Where Temple's bound loses for ¹Σg⁺, ³Σu⁺ and ¹Σu⁺ in B₃¹³⁺ (line, R = 0.4 bohr)

Two electrons move in the continuum around fixed nuclei: B(1), B(2) and B(3) lie on a line in that order, with spacing R, where R = 0.4. In atomic units Ĥ = h₁ + h₂ + 1/r₁₂, with h = −∇²/2 − 5/r_B(1) − 5/r_B(2) − 5/r_B(3). Energies omit the nuclear repulsion, 2·25/0.4 + 25/0.8 = 156.25. The point group is D∞h, of whose rotations about the z axis only multiples of 45° are used to sort the states. In each of the sectors ¹Σg⁺ (totally symmetric), ³Σu⁺ (transforming like z) and ¹Σu⁺, the levels are E₀ ≤ E₁ ≤ …, with each multiplet counted once. How is a trial function's residual spread over kinetic energy, and what does weighting it gain?

Bounds are rounded outwards (lower ones and ρ down, upper ones up), and gaps and percentages come from the printed numbers. Gaps, w and w·m are rounded up, and shares of ‖r‖² down.

Certified lower bounds on the levels of h include −38.107 (1σg), −29.338 (1σu), −20.795 (2σg) and −11.844 (2σu). Their sums bound the levels of Ĥ, as the repulsion is positive. Bazley's projection, 1/r₁₂ ≥ (Q r₁₂ Q)⁻¹ with Q spanned by the pairs of 43 orbitals, restores part of it:

sector | some low configurations without repulsion | Bazley's E₀ ≥ | Bazley's E₁ ≥
¹Σg⁺ | (1σg)² −76.214, 1σg 2σg −58.902, (1σu)² −58.676 | −73.236 | −56.948
³Σu⁺ | 1σg 1σu −67.445, 1σu 2σg −50.133, 1σg 2σu −49.951 | −65.631 | −48.788
¹Σu⁺ | 1σg 1σu −67.445, 1σu 2σg −50.133, 1σg 2σu −49.951 | −64.576 | −48.704

For a normalized ψ of K symmetrized correlated Gaussians, λ = ⟨Ĥ⟩ is an upper bound and r = (Ĥ − λ)ψ is the residual. If λ < ρ ≤ E₁, then (Ĥ − E₀)(Ĥ − ρ) ≥ 0, which gives Temple's E₀ ≥ λ − ‖r‖²/(ρ − λ). Even with half its kinetic energy, h is certified to stay above −52. So with T the electrons' kinetic energy and any s > 0, Ĥ + c ≥ (T + s)/2 for c = 104 + s/2. Dividing the product by Ĥ + c discounts the residual's short wavelengths, and gives the weighted bound E₀ ≥ λ − μ(ρ + c)/(ρ − λ) for a certified μ ≥ 2⟨r|(T + s)⁻¹|r⟩. Both norms are rounded up far enough to cover the rounding of λ.

Both norms come from m(t) = ⟨r|exp(−tT)|r⟩, in which kinetic energies above about 1/t are damped: ‖r‖² = m(0), and μ must be at least 2∫exp(−st)m(t)dt over t > 0. That integrand is convex, so trapezoids overestimate it, and any μ ≥ Σ w·m will do. The weight w is exp(−st) times the lengths of the intervals beside t, with 2/s for the unbounded one. Each sector's first table has m for several bases, and that sum for the largest, all rounded up. Its second compares some smaller bases' gaps with their error, estimated by the height δ of their λ above the best one.

¹Σg⁺ has ρ = −56.95, s = 20 and c = 114:

t | m, K = 16 | m, K = 64 | m, K = 256 | w | w·m
0 | 129 | 22.2 | 4.00 | 2.00×10⁻⁷ | 8.00×10⁻⁷
2×10⁻⁷ | not computed | not computed | 0.185 | 1.00×10⁻⁶ | 1.85×10⁻⁷
1×10⁻⁶ | not computed | not computed | 0.0486 | 4.80×10⁻⁶ | 2.34×10⁻⁷
5×10⁻⁶ | not computed | 2.16 | 0.0143 | 1.90×10⁻⁵ | 2.72×10⁻⁷
2×10⁻⁵ | 50.1 | 0.935 | 0.00509 | 9.50×10⁻⁵ | 4.84×10⁻⁷
0.0001 | 18.0 | 0.277 | 0.00184 | 0.000480 | 8.84×10⁻⁷
0.0005 | 6.76 | 0.0746 | 0.000657 | 0.00189 | 1.25×10⁻⁶
0.002 | 2.18 | 0.0207 | 0.000209 | 0.00913 | 1.91×10⁻⁶
0.01 | 0.305 | 0.00265 | 2.71×10⁻⁵ | 0.0393 | 1.07×10⁻⁶
0.05 | 0.0266 | 0.000206 | 1.37×10⁻⁶ | 0.0516 | 7.07×10⁻⁸

The sum is at most 7.16×10⁻⁶. With μ = 7.16×10⁻⁶ and λ = −73.0526054 the gap is 7.16×10⁻⁶·57.05/16.1026054 ≤ 0.0000254, against Temple's 4.00/16.1026054 ≤ 0.249. So E₀ ∈ [−73.0526308, −73.0526054].

K | λ | δ | ‖r‖² | μ | Temple gap/δ | weighted gap/δ
4 | −72.573 | 0.480 | 354 | 0.885 | 47 | 6.7
8 | −72.911 | 0.142 | 237 | 0.304 | 105 | 7.7
16 | −73.027 | 0.0256 | 129 | 0.0621 | 313 | 8.6
32 | −73.0491 | 0.00351 | 63.0 | 0.00946 | 1115 | 9.6
64 | −73.05233 | 0.000275 | 22.2 | 0.000819 | 5013 | 11

³Σu⁺ has ρ = −48.79, s = 20 and c = 114:

t | m, K = 16 | m, K = 64 | m, K = 256 | w | w·m
0 | 127 | 19.8 | 3.95 | 2.00×10⁻⁷ | 7.90×10⁻⁷
2×10⁻⁷ | not computed | not computed | 0.135 | 1.00×10⁻⁶ | 1.35×10⁻⁷
1×10⁻⁶ | not computed | 4.92 | 0.0321 | 4.80×10⁻⁶ | 1.55×10⁻⁷
5×10⁻⁶ | not computed | 1.72 | 0.00998 | 1.90×10⁻⁵ | 1.90×10⁻⁷
2×10⁻⁵ | 48.0 | 0.674 | 0.00447 | 9.50×10⁻⁵ | 4.25×10⁻⁷
0.0001 | 15.9 | 0.200 | 0.00186 | 0.000480 | 8.93×10⁻⁷
0.0005 | 5.02 | 0.0515 | 0.000733 | 0.00189 | 1.39×10⁻⁶
0.002 | 1.66 | 0.0129 | 0.000239 | 0.00913 | 2.19×10⁻⁶
0.01 | 0.261 | 0.00165 | 3.00×10⁻⁵ | 0.0393 | 1.18×10⁻⁶
0.05 | 0.0282 | 0.000151 | 1.70×10⁻⁶ | 0.0516 | 8.78×10⁻⁸

The sum is at most 7.44×10⁻⁶. With μ = 7.44×10⁻⁶ and λ = −65.6046380 the gap is 7.44×10⁻⁶·65.21/16.8146380 ≤ 0.0000289, against Temple's 3.95/16.8146380 ≤ 0.235. So E₀ ∈ [−65.6046669, −65.6046380].

K | λ | δ | ‖r‖² | μ | Temple gap/δ | weighted gap/δ
4 | −65.090 | 0.515 | 371 | 1.02 | 44 | 7.9
8 | −65.475 | 0.130 | 252 | 0.297 | 116 | 8.9
16 | −65.583 | 0.0216 | 127 | 0.0512 | 350 | 9.2
32 | −65.6019 | 0.00274 | 52.0 | 0.00737 | 1129 | 10
64 | −65.60444 | 0.000198 | 19.8 | 0.000526 | 5947 | 10

¹Σu⁺ has ρ = −48.71, s = 20 and c = 114:

t | m, K = 16 | m, K = 64 | m, K = 256 | w | w·m
0 | 135 | 21.1 | 4.20 | 2.00×10⁻⁷ | 8.40×10⁻⁷
2×10⁻⁷ | not computed | not computed | 0.274 | 1.00×10⁻⁶ | 2.74×10⁻⁷
1×10⁻⁶ | not computed | not computed | 0.0799 | 4.80×10⁻⁶ | 3.84×10⁻⁷
5×10⁻⁶ | not computed | 1.78 | 0.0234 | 1.90×10⁻⁵ | 4.45×10⁻⁷
2×10⁻⁵ | 55.0 | 0.809 | 0.00934 | 9.50×10⁻⁵ | 8.88×10⁻⁷
0.0001 | 20.2 | 0.267 | 0.00330 | 0.000480 | 1.59×10⁻⁶
0.0005 | 6.92 | 0.0786 | 0.000995 | 0.00189 | 1.89×10⁻⁶
0.002 | 2.20 | 0.0234 | 0.000240 | 0.00913 | 2.20×10⁻⁶
0.01 | 0.328 | 0.00299 | 2.52×10⁻⁵ | 0.0393 | 9.91×10⁻⁷
0.05 | 0.0346 | 0.000203 | 1.46×10⁻⁶ | 0.0516 | 7.54×10⁻⁸

The sum is at most 9.58×10⁻⁶. With μ = 9.58×10⁻⁶ and λ = −64.3892351 the gap is 9.58×10⁻⁶·65.29/15.6792351 ≤ 0.0000399, against Temple's 4.20/15.6792351 ≤ 0.268. So E₀ ∈ [−64.3892750, −64.3892351].

K | λ | δ | ‖r‖² | μ | Temple gap/δ | weighted gap/δ
4 | −63.845 | 0.544 | 383 | 1.09 | 47 | 8.6
8 | −64.253 | 0.136 | 264 | 0.308 | 125 | 9.5
16 | −64.361 | 0.0282 | 135 | 0.0656 | 306 | 9.7
32 | −64.3856 | 0.00364 | 66.2 | 0.00972 | 1160 | 11
64 | −64.38894 | 0.000295 | 21.1 | 0.000835 | 4562 | 12

At most 2.72 m(t) of ‖r‖² can lie at kinetic energies T < 1/t, so the rest lies higher. That share is shown for the largest basis, using a lower bound on its ‖r‖². The table also gives the factors by which the error and the two norms fall as K grows, and the enclosure's width relative to the ionization energy (the ion's ground energy, from a separate trial function, less this level's upper bound: −38.104 + 73.052 = 34.948 for ¹Σg⁺, −38.104 + 65.604 = 27.500 for ³Σu⁺, −38.104 + 64.389 = 26.285 for ¹Σu⁺).

sector | share of ‖r‖² | K | δ falls by | μ by | ‖r‖² by | width | seconds for the largest basis
¹Σg⁺ | 1 − 2.72·0.185/3.98 ≥ 87% at T > 5000000 | 16 → 64 | 93 | 76 | 5.8 | 0.000073% | 47
³Σu⁺ | 1 − 2.72·0.135/3.93 ≥ 90% at T > 5000000 | 16 → 64 | 109 | 97 | 6.4 | 0.00011% | 45
¹Σu⁺ | 1 − 2.72·0.274/4.18 ≥ 82% at T > 5000000 | 16 → 64 | 96 | 79 | 6.4 | 0.00015% | 48